An expectation value from energy bounds for a linear rotor in an axial field

(a) A linear rotor has H = L² + V with V = −2 cos θ, in units of its rotational constant. E₀ is its lowest energy. Enclose ⟨cos θ⟩₀, the average in the eigenstate of energy E₀.
(b) As in (a), with V = −16 cos θ.

Bounds are rounded outwards (lower ones down, upper ones up). Gaps and percentages come from the rounded numbers as printed.

(a) The ground state has no node, so work among functions of θ alone. Here ∇²ψ = ψ″ + ψ′ cot θ, with weight sin θ. With c = cos θ ∈ [−1, 1], V = −2c.

If H + λO ≥ e, then E₀ + λ⟨O⟩₀ ≥ e. With an upper bound on E₀, each sign of λ bounds ⟨O⟩₀ from one side. Here O = c. Take ψ = 1 + 9c/10 + c²/4, so that ψ′ = (−c/2 − 9/10) sin θ. Averaging over the normalized measure, ⟨cⁿ⁺²⟩/⟨cⁿ⟩ = (n + 1)/(n + 3) and odd moments vanish, so ⟨c²⟩ = 1/3 and ⟨c⁴⟩ = 1/5. Then
  norm = ⟨c⁴/16 + 9c³/20 + 131c²/100 + 9c/5 + 1⟩ = 1/80 + 131/300 + 1 = 1739/1200
  kinetic = ⟨−c⁴/4 − 9c³/10 − 14c²/25 + 9c/10 + 81/100⟩ = −1/20 − 14/75 + 81/100 = 43/75
  potential = ⟨−c⁵/8 − 9c⁴/10 − 131c³/50 − 18c²/5 − 2c⟩ = −9/50 − 6/5 = −69/50
and E₀ ≤ (43/75 − 69/50)/(1739/1200) = −968/1739 < −0.5566. That decimal is used below.

For real W(θ), integrating ‖ψ′ + Wψ‖² by parts gives H = A†A + U, with A = d/dθ + W and U = V + div W − W², where div W = W′ + W cot θ. As A†A ≥ 0, H ≥ inf U, and a number lies under U if the difference can be written with no negative term.

With λ = 1/4, V becomes −7c/4. For W = (23/30 − c/8) sin θ,
  div W = −3c²/8 + 23c/15 + 1/8 and W² = −c⁴/64 + 23c³/120 − 8239c²/14400 − 23c/120 + 529/900
  U = c⁴/64 − 23c³/120 + 2839c²/14400 − c/40 − 833/1800
  U + 7/15 = (1 − c)[(361/12600)(c − 7/19)² + c²(14857/100800 − c/64)] ≥ 0
so H + (1/4)O ≥ −7/15 > −0.467. Hence ⟨O⟩₀ ≥ (−7/15 + 0.5566)/(1/4) = 1349/3750 > 0.359.

With λ = −1/2, V becomes −5c/2. For W = (1 − 7c/40) sin θ,
  div W = −21c²/40 + 2c + 7/40 and W² = −49c⁴/1600 + 7c³/20 − 1551c²/1600 − 7c/20 + 1
  U = 49c⁴/1600 − 7c³/20 + 711c²/1600 − 3c/20 − 33/40
  U + 17/20 = (1 − c)[(5/32)(c − 2/5)² + c²(261/1600 − 49c/1600)] ≥ 0
so H − (1/2)O ≥ −17/20 = −0.85. Hence ⟨O⟩₀ ≤ (−17/20 + 0.5566)/(−1/2) = 1467/2500 < 0.587.

So 0.359 ≤ ⟨cos θ⟩₀ ≤ 0.587, a gap of 52% of the observable's standard deviation (0.437). Numerically (uncertified) ⟨cos θ⟩₀ ≈ 0.4812. On the same scale the lower bound misses it by 28%, and the upper by 24%.

(b) With c = cos θ ∈ [−1, 1], V = −16c.

Take ψ = 1 + 6c + 6c², so that ψ′ = (−12c − 6) sin θ. Averaging over the normalized measure, ⟨cⁿ⁺²⟩/⟨cⁿ⟩ = (n + 1)/(n + 3) and odd moments vanish, so ⟨c²⟩ = 1/3 and ⟨c⁴⟩ = 1/5. Then
  norm = ⟨36c⁴ + 72c³ + 48c² + 12c + 1⟩ = 36/5 + 16 + 1 = 121/5
  kinetic = ⟨−144c⁴ − 144c³ + 108c² + 144c + 36⟩ = −144/5 + 36 + 36 = 216/5
  potential = ⟨−576c⁵ − 1152c⁴ − 768c³ − 192c² − 16c⟩ = −1152/5 − 64 = −1472/5
and E₀ ≤ (216/5 − 1472/5)/(121/5) = −1256/121 < −10.38. That decimal is used below.

With λ = 11, V becomes −5c. For W = (8/5 − 3c/10) sin θ,
  div W = −9c²/10 + 16c/5 + 3/10 and W² = −9c⁴/100 + 24c³/25 − 247c²/100 − 24c/25 + 64/25
  U = 9c⁴/100 − 24c³/25 + 157c²/100 − 21c/25 − 113/50
  U + 241/100 = (c − 5/12)²[(1 − c)(159/200 − 9c/100) + 7/320] + (377/46080 − 9c/1600) ≥ 0
so H + 11O ≥ −241/100 = −2.41. Hence ⟨O⟩₀ ≥ (−241/100 + 10.38)/11 = 797/1100 > 0.724.

With λ = −25, V becomes −41c. For W = (17/4) sin θ,
  div W = 17c/2 and W² = 289/16 − 289c²/16
  U = 289c²/16 − 65c/2 − 289/16
  U + 523/16 = 289c²/16 − 65c/2 + 117/8 = (325/18)(c − 9/10)² + c²/144 ≥ 0
so H − 25O ≥ −523/16 > −32.688. Hence ⟨O⟩₀ ≤ (−523/16 + 10.38)/(−25) = 8923/10000 < 0.893.

So 0.724 ≤ ⟨cos θ⟩₀ ≤ 0.893, a gap of 100% of the observable's standard deviation (0.169). Numerically (uncertified) ⟨cos θ⟩₀ ≈ 0.8227. On the same scale the lower bound misses it by 58%, and the upper by 42%.